CH₃⁸⁺ as a chain of two pairs: a lower bound from the local energy of a combination of Slater functions

An electron moves around these fixed nuclei, with positions (x, y, z) in bohr:
  1: charge 6 at (0, 0, −0.019)
  2: charge 1 at (0, 0, 0.581)
  3: charge 1 at (0, 0, 1.481)
  4: charge 1 at (0, 0, 2.081)
E is the ground-state energy. In atomic units, without the constant repulsion between the nuclei, H = −∇²/2 + V, where V is the sum over the nuclei of −(charge)/(distance from the nucleus). Write Δ for ∇².
A variational calculation with many Gaussians gives E ≈ −20.827 (computed). The task is to prove a lower bound without a basis set.

Terms that are alike share a coefficient, and are written as sums:
  Σ is over all the nuclei
  Σ_A is over nucleus 1
  Σ_B is over nucleus 2
  Σ_C is over nucleus 3
  Σ_D is over nucleus 4
  Σ_K is over the pair (1, 2), 0.60 apart
  Σ_L is over the pair (3, 4), 0.60 apart
  Σ_M is over the pair (2, 3), 0.90 apart
Inside a sum, a is the electron's distance from the first nucleus and b from the second. So |∇a| = 1 and Δa = 2/a, and c = ∇a·∇b is the cosine of the angle between the directions to the two nuclei. Also r² = x² + y² + z².

For a positive function P, which may have cusps but no kink across a surface, the local energy of φ = P is
  W = Hφ/φ = V − ΔP/(2P).
For any state ψ, integration by parts gives ⟨ψ|H − W|ψ⟩ = ∫|∇ψ − ψ∇φ/φ|²/2 ≥ 0, so E ≥ inf W (Barta's inequality). If P is a linear combination of fixed functions, W ≥ a given bound is one linear constraint on the coefficients for each point, so the best bound comes from linear programs, and needs no integrals. Only a few constraints are active. Adding a multiple of f to P changes W at the rate ((V − W)f − Δf/2)/P. The sum of these rates, weighted by the active constraints' Lagrange multipliers, is the rate at which the best bound starts to change, so it gives the coefficient's sign. The exception is an f that outgrows P far away, as a negative coefficient would then make P negative. Limits are for ε → 0⁺. Where W diverges, the constraint is that its leading coefficient is not negative, and the rates are those of that coefficient. The rates use the printed coefficients. Multipliers and optimized values are only computed. The multipliers add up to 1, apart from those where W diverges, and negligible ones are left out. “Proved” means that P > 0 and W ≥ the bound were verified for all configurations by interval arithmetic on boxes, with 1/r as a coordinate far away, and with each pole bounded through its coefficient. Proved bounds are rounded down, and the gaps and their percentages come from the bounds and E as printed.

Far away, W tends to −k²/2 if P falls off as exp(−kr), so the bound can only approach E if k ≤ √(−2E) ≈ 6.45. Start with equal orbitals on all the nuclei, P = Σ(exp(−5.6a)). At a nucleus, W has a pole with coefficient 5.6/P minus the charge. For one nucleus of each kind:
  nucleus 1: P ≈ 1.035, coefficient −0.589
  nucleus 2: P ≈ 1.041, coefficient 4.379
  nucleus 3: P ≈ 1.041, coefficient 4.379
  nucleus 4: P ≈ 1.035, coefficient 4.411
A negative pole leaves W unbounded below, so this gives no bound.

Each new term comes from a scan of simple ones, with exponents and constants sized from the variational calculation. Every candidate in turn is added, with all the coefficients roughly optimized, and is set aside if that fails or makes them very large. One of the rest is picked by how close its bound comes to the computed E, with a penalty for a long formula. The other candidates shown are sampled afterwards, favouring those that gain, but leaving out any that beat it or nearly tie. Pairs of the candidates shown are tried too, though some may be skipped. A pair is kept only if it looks clearly better than those tried that include the term picked and have no tiny coefficient. The search also tries dropping a term that it added earlier. These tries are reported only when they are adopted.

Round 1. About 130 candidates are tried for a term βf, including these:
  f = Σ_B(a exp(−5.6a)), Δf = Σ_B((2/a − 22.4 + 31.36a) exp(−5.6a)). It outgrows P far away, so β ≥ 0.
  f = Σ_A(exp(−5.6a)/(0.2 + a)), Δf = Σ_A((−11.2/(a(0.2 + a)) + 31.36/(0.2 + a) − 2/(a(0.2 + a)²) + 11.2/(0.2 + a)² + 2/(0.2 + a)³) exp(−5.6a)).
  f = Σ_D(exp(−5.6a)), Δf = Σ_D((31.36 − 11.2/a) exp(−5.6a)).
  f = Σ_A(exp(−5.6a)/(0.5 + a)), Δf = Σ_A((−11.2/(a(0.5 + a)) + 31.36/(0.5 + a) − 2/(a(0.5 + a)²) + 11.2/(0.5 + a)² + 2/(0.5 + a)³) exp(−5.6a)).
With all the coefficients optimized again:
  f | best β | bound
  Σ_B(a exp(−5.6a)) | no bound
  Σ_A(exp(−5.6a)/(0.2 + a)) | 0.084 | −26
  Σ_D(exp(−5.6a)) | no bound
  Σ_A(exp(−5.6a)/(0.5 + a)) | 0.83 | −25
Keep Σ_A(exp(−5.6a)/(0.5 + a)), so that P = Σ(exp(−5.6a)) + β Σ_A(exp(−5.6a)/(0.5 + a)).
With β = 0.9, E ≥ −24.8 is proved, which leaves a gap of 4.0 to the computed E.
At the optimum, the active constraint is:
  (1) (0, 0, 0.2), 0.22 from nucleus 1: multiplier 1

Round 2. About 120 candidates are tried for a term γf, including these:
  f = Σ_K(exp(−5.6a)/(0.5 + b)), Δf = Σ_K((−11.2/(a(0.5 + b)) + 31.36/(0.5 + b) − 2/(b(0.5 + b)²) + 11.2c/(0.5 + b)² + 2/(0.5 + b)³) exp(−5.6a)).
  f = Σ_D(a³ exp(−5.6a)), Δf = Σ_D((12a − 44.8a² + 31.36a³) exp(−5.6a)). It outgrows P far away, so γ ≥ 0.
  f = Σ_M((a − b)² exp(−2.8a − 2.8b)), Δf = Σ_M((4(a − b)/a − 5.6(a − b)²/a − 4(a − b)/b − 5.6(a − b)²/b + 4(1 − c) + 15.68(1 + c)(a − b)²) exp(−2.8a − 2.8b)).
  f = Σ_D(a² exp(−5.6a)), Δf = Σ_D((6 − 33.6a + 31.36a²) exp(−5.6a)). It outgrows P far away, so γ ≥ 0.
  f = exp(−10√(0.05 + r²)), Δf = (100r²/(0.05 + r²) + 10r²/((0.05 + r²)√(0.05 + r²)) − 30/√(0.05 + r²)) exp(−10√(0.05 + r²)).
With all the coefficients optimized again:
  f | rate at (1) | best γ | bound
  Σ_K(exp(−5.6a)/(0.5 + b)) | 4.8 | 0.69 | −22.3
  Σ_D(a³ exp(−5.6a)) | −0.0027 | no gain (meaning under about 1% of what is left to gain)
  Σ_M((a − b)² exp(−2.8a − 2.8b)) | −0.086 | −12 | −22.8
  Σ_D(a² exp(−5.6a)) | −0.0017 | no gain
  exp(−10√(0.05 + r²)) | 0.88 | 2.2 | −23.3
Keep Σ_K(exp(−5.6a)/(0.5 + b)), so that P = Σ(exp(−5.6a)) + β Σ_A(exp(−5.6a)/(0.5 + a)) + γ Σ_K(exp(−5.6a)/(0.5 + b)).
With γ = 0.7 and β = 0.6, E ≥ −22.32 is proved, which leaves a gap of 1.5.
At the optimum, the active constraint is:
  (1) (0.16, 0, −0.05), 0.16 from nucleus 1: multiplier 1

Round 3. About 120 candidates are tried for a term δf, including these:
  f = Σ_M(exp(−2.8a − 2.8b)), Δf = Σ_M((−5.6/a − 5.6/b + 15.68(1 + c)) exp(−2.8a − 2.8b)).
  f = Σ_K(a² exp(−5.6b)), Δf = Σ_K((6 − 11.2a²/b + 31.36a² − 22.4ac) exp(−5.6b)). It outgrows P far away, so δ ≥ 0.
  f = Σ_B(exp(−5.6a)), Δf = Σ_B((31.36 − 11.2/a) exp(−5.6a)).
  f = Σ_L(exp(−2.8a − 2.8b)), Δf = Σ_L((−5.6/a − 5.6/b + 15.68(1 + c)) exp(−2.8a − 2.8b)).
  f = Σ_C(a exp(−5.6a)), Δf = Σ_C((2/a − 22.4 + 31.36a) exp(−5.6a)). It outgrows P far away, so δ ≥ 0.
  f = Σ_K(exp(−5.6a − 2.8b)), Δf = Σ_K((−11.2/a − 5.6/b + 7.84(5 + 4c)) exp(−5.6a − 2.8b)).
With all the coefficients optimized again:
  f | rate at (1) | best δ | bound
  Σ_M(exp(−2.8a − 2.8b)) | −0.056 | −0.67 | −22.27
  Σ_K(a² exp(−5.6b)) | −0.072 | no gain
  Σ_B(exp(−5.6a)) | −0.61 | −0.97 | −21.42
  Σ_L(exp(−2.8a − 2.8b)) | −0.00097 | no gain
  Σ_C(a exp(−5.6a)) | −0.0070 | no gain
  Σ_K(exp(−5.6a − 2.8b)) | −0.30 | −13 | −21.87
Keep Σ_B(exp(−5.6a)), so that P = Σ(exp(−5.6a)) + β Σ_A(exp(−5.6a)/(0.5 + a)) + γ Σ_K(exp(−5.6a)/(0.5 + b)) + δ Σ_B(exp(−5.6a)).
With δ = −0.97, γ = 0.2 and β = 0.28, E ≥ −21.43 is proved, which leaves a gap of 0.60.
At the optimum, the active constraints are:
  (1) (0.13, 0, −0.05), 0.13 from nucleus 1: multiplier 0.88
  (2) (0.16, 0, 0.36), 0.27 from nucleus 2: multiplier 0.12

Round 4. So far k = 5.6. Try other values in P = Σ(exp(−ka)) + β Σ_A(exp(−ka)/(0.5 + a)) + γ Σ_K(exp(−ka)/(0.5 + b)) + δ Σ_B(exp(−ka)), optimizing the coefficients for each:
  k = 4.6: set aside (meaning that the optimization failed, or made a coefficient far larger)
  k = 5.1: set aside
  k = 5.6: −21.42
  k = 6: −21.56
  k = 6.4: −22.75
So k stays at 5.6.

Round 5. About 120 candidates are tried for a term ηf, including these:
  f = Σ_A(exp(−15a)), Δf = Σ_A((225 − 30/a) exp(−15a)).
  f = Σ_M((a − b) exp(−5.6a)), Δf = Σ_M((2/a − 11.2(a − b)/a − 2/b + 11.2(c − 1) + 31.36(a − b)) exp(−5.6a)).
  f = Σ_C(exp(−5.6a)/(0.2 + a)), Δf = Σ_C((−11.2/(a(0.2 + a)) + 31.36/(0.2 + a) − 2/(a(0.2 + a)²) + 11.2/(0.2 + a)² + 2/(0.2 + a)³) exp(−5.6a)).
  f = Σ_C(exp(−5.6a)/(0.5 + a)), Δf = Σ_C((−11.2/(a(0.5 + a)) + 31.36/(0.5 + a) − 2/(a(0.5 + a)²) + 11.2/(0.5 + a)² + 2/(0.5 + a)³) exp(−5.6a)).
  f = Σ_K((a − b) exp(−5.6a)), Δf = Σ_K((2/a − 11.2(a − b)/a − 2/b + 11.2(c − 1) + 31.36(a − b)) exp(−5.6a)).
  f = Σ_M(b exp(−5.6a)), Δf = Σ_M((2/b − 11.2b/a + 31.36b − 11.2c) exp(−5.6a)). It outgrows P far away, so η ≥ 0.
With all the coefficients optimized again:
  f | rates at (1), (2) | weighted sum | best η | bound
  Σ_A(exp(−15a)) | −4.6, −0.94 | −4.2 | −0.083 | −21.20
  Σ_M((a − b) exp(−5.6a)) | 1.0, −10 | −0.32 | −0.023 | −21.41
  Σ_C(exp(−5.6a)/(0.2 + a)) | −0.0057, −0.11 | −0.018 | no gain
  Σ_C(exp(−5.6a)/(0.5 + a)) | −0.0048, −0.081 | −0.014 | no gain
  Σ_K((a − b) exp(−5.6a)) | −1.7, 5.9 | −0.79 | −0.28 | −21.35
  Σ_M(b exp(−5.6a)) | −1.6, 15 | 0.39 | no gain
Keep Σ_A(exp(−15a)), so that P = Σ(exp(−5.6a)) + β Σ_A(exp(−5.6a)/(0.5 + a)) + γ Σ_K(exp(−5.6a)/(0.5 + b)) + δ Σ_B(exp(−5.6a)) + η Σ_A(exp(−15a)).
With η = −0.08, δ = −0.94, γ = 0.3 and β = 0.389, E ≥ −21.22 is proved, which leaves a gap of 0.39.
At the optimum, the active constraints are:
  (1) (0, 0, −0.15), 0.13 from nucleus 1: multiplier 0.5
  (2) (0.25, 0, 0.3), 0.38 from nucleus 2: multiplier 0.5
  (3) (ε, 0, −0.019), on nucleus 1: the coefficient of 1/ε in W, multiplier 0.52

Round 6. About 120 candidates are tried for a term ζf, including these:
  f = Σ_K(ab exp(−5a − 5b)), Δf = Σ_K((2a/b + 2b/a − 10a(2 + c) − 10b(2 + c) + 2c + 50ab(1 + c)) exp(−5a − 5b)).
  f = Σ_L(exp(−5.6b)/(0.5 + a)), Δf = Σ_L((−11.2/(b(0.5 + a)) + 31.36/(0.5 + a) − 2/(a(0.5 + a)²) + 11.2c/(0.5 + a)² + 2/(0.5 + a)³) exp(−5.6b)).
  f = Σ_L((a + b)² exp(−2.8a − 2.8b)), Δf = Σ_L((4(a + b)/a − 5.6(a + b)²/a + 4(a + b)/b − 5.6(a + b)²/b + 4(1 + c) − 22.4(1 + c)(a + b) + 15.68(1 + c)(a + b)²) exp(−2.8a − 2.8b)). It outgrows P far away, so ζ ≥ 0.
  f = Σ_M(b exp(−5.6a)). It outgrows P far away, so ζ ≥ 0.
  f = Σ_C(exp(−5.6a)/(0.5 + a)).
  f = Σ_K((b − a) exp(−5.6b)), Δf = Σ_K((−2/a + 2/b − 11.2(b − a)/b + 11.2(c − 1) + 31.36(b − a)) exp(−5.6b)).
With all the coefficients optimized again:
  f | rates at (1), (2), (3) | weighted sum | best ζ | bound
  Σ_K(ab exp(−5a − 5b)) | −0.018, 0.26, −0.015 | 0.11 | 1.2 | −21.12
  Σ_L(exp(−5.6b)/(0.5 + a)) | −0.000085, −0.0017, −0.000012 | −0.00090 | no gain
  Σ_L((a + b)² exp(−2.8a − 2.8b)) | −0.012, −0.035, −0.0017 | −0.024 | no gain
  Σ_M(b exp(−5.6a)) | −0.99, 3.8, −0.16 | 1.3 | 0.042 | −21.16
  Σ_C(exp(−5.6a)/(0.5 + a)) | −0.0024, −0.042, −0.00034 | −0.022 | −0.35 | −21.20
  Σ_K((b − a) exp(−5.6b)) | −0.28, 4.0, −0.046 | 1.8 | 0.036 | −21.14
Keep Σ_K(ab exp(−5a − 5b)), so that P = Σ(exp(−5.6a)) + β Σ_A(exp(−5.6a)/(0.5 + a)) + γ Σ_K(exp(−5.6a)/(0.5 + b)) + δ Σ_B(exp(−5.6a)) + η Σ_A(exp(−15a)) + ζ Σ_K(ab exp(−5a − 5b)).
With ζ = 1, η = −0.08, δ = −0.977, γ = 0.26 and β = 0.391, E ≥ −21.13 is proved, which leaves a gap of 0.30.
At the optimum, the active constraints are:
  (1) (0.18, 0, 0), 0.18 from nucleus 1: multiplier 0.96
  (2) (0.19, 0, 0.46), 0.23 from nucleus 2: multiplier 0.04
  (3) (ε, 0, −0.019), on nucleus 1: the coefficient of 1/ε in W, multiplier 0.94

Round 7. About 120 candidates are tried for a term κf, including these:
  f = Σ_C(a³ exp(−5.6a)), Δf = Σ_C((12a − 44.8a² + 31.36a³) exp(−5.6a)). It outgrows P far away, so κ ≥ 0.
  f = Σ_K(exp(−2.8a − 2.8b)), Δf = Σ_K((−5.6/a − 5.6/b + 15.68(1 + c)) exp(−2.8a − 2.8b)).
  f = Σ_K(exp(−2.8a − 5.6b)), Δf = Σ_K((−5.6/a − 11.2/b + 7.84(5 + 4c)) exp(−2.8a − 5.6b)).
  f = Σ_K((a² − b²) exp(−10a)), Δf = Σ_K((−60a + 20b²/a + 100a² − 100b² + 40bc) exp(−10a)).
  f = exp(−10√(0.1 + r²)), Δf = (100r²/(0.1 + r²) + 10r²/((0.1 + r²)√(0.1 + r²)) − 30/√(0.1 + r²)) exp(−10√(0.1 + r²)).
  f = Σ_K((b − a) exp(−5.6b)).
One more from the sample is left out, because its weighted sum of rates is unreliable.
With all the coefficients optimized again:
  f | rates at (1), (2), (3) | weighted sum | best κ | bound
  Σ_C(a³ exp(−5.6a)) | −0.022, 0.11, −0.0023 | −0.019 | no gain
  Σ_K(exp(−2.8a − 2.8b)) | −0.69, 17, −0.31 | −0.27 | −0.24 | −21.080
  Σ_K(exp(−2.8a − 5.6b)) | −0.390, 10.4, −0.0573 | −0.012 | no gain
  Σ_K((a² − b²) exp(−10a)) | 1.1, 0.28, −0.74 | 0.37 | 0.015 | −21.117
  exp(−10√(0.1 + r²)) | 0.43, −0.32, −0.13 | 0.28 | 0.76 | −20.980
  Σ_K((b − a) exp(−5.6b)) | −0.036, 1.3, −0.047 | −0.027 | no gain
Keep exp(−10√(0.1 + r²)), so that P = Σ(exp(−5.6a)) + β Σ_A(exp(−5.6a)/(0.5 + a)) + γ Σ_K(exp(−5.6a)/(0.5 + b)) + δ Σ_B(exp(−5.6a)) + η Σ_A(exp(−15a)) + ζ Σ_K(ab exp(−5a − 5b)) + κ exp(−10√(0.1 + r²)).
With κ = 0.8, ζ = 4, η = −0.089, δ = −0.963, γ = 0.25 and β = 0.509, E ≥ −20.985 is proved, which leaves a gap of 0.16.

In all, P = Σ(exp(−5.6a)) + 0.509 Σ_A(exp(−5.6a)/(0.5 + a)) + 0.25 Σ_K(exp(−5.6a)/(0.5 + b)) − 0.963 Σ_B(exp(−5.6a)) − 0.089 Σ_A(exp(−15a)) + 4 Σ_K(ab exp(−5a − 5b)) + 0.8 exp(−10√(0.1 + r²))
gives E ≥ −20.985. The gap is 0.76% of the binding energy, −E.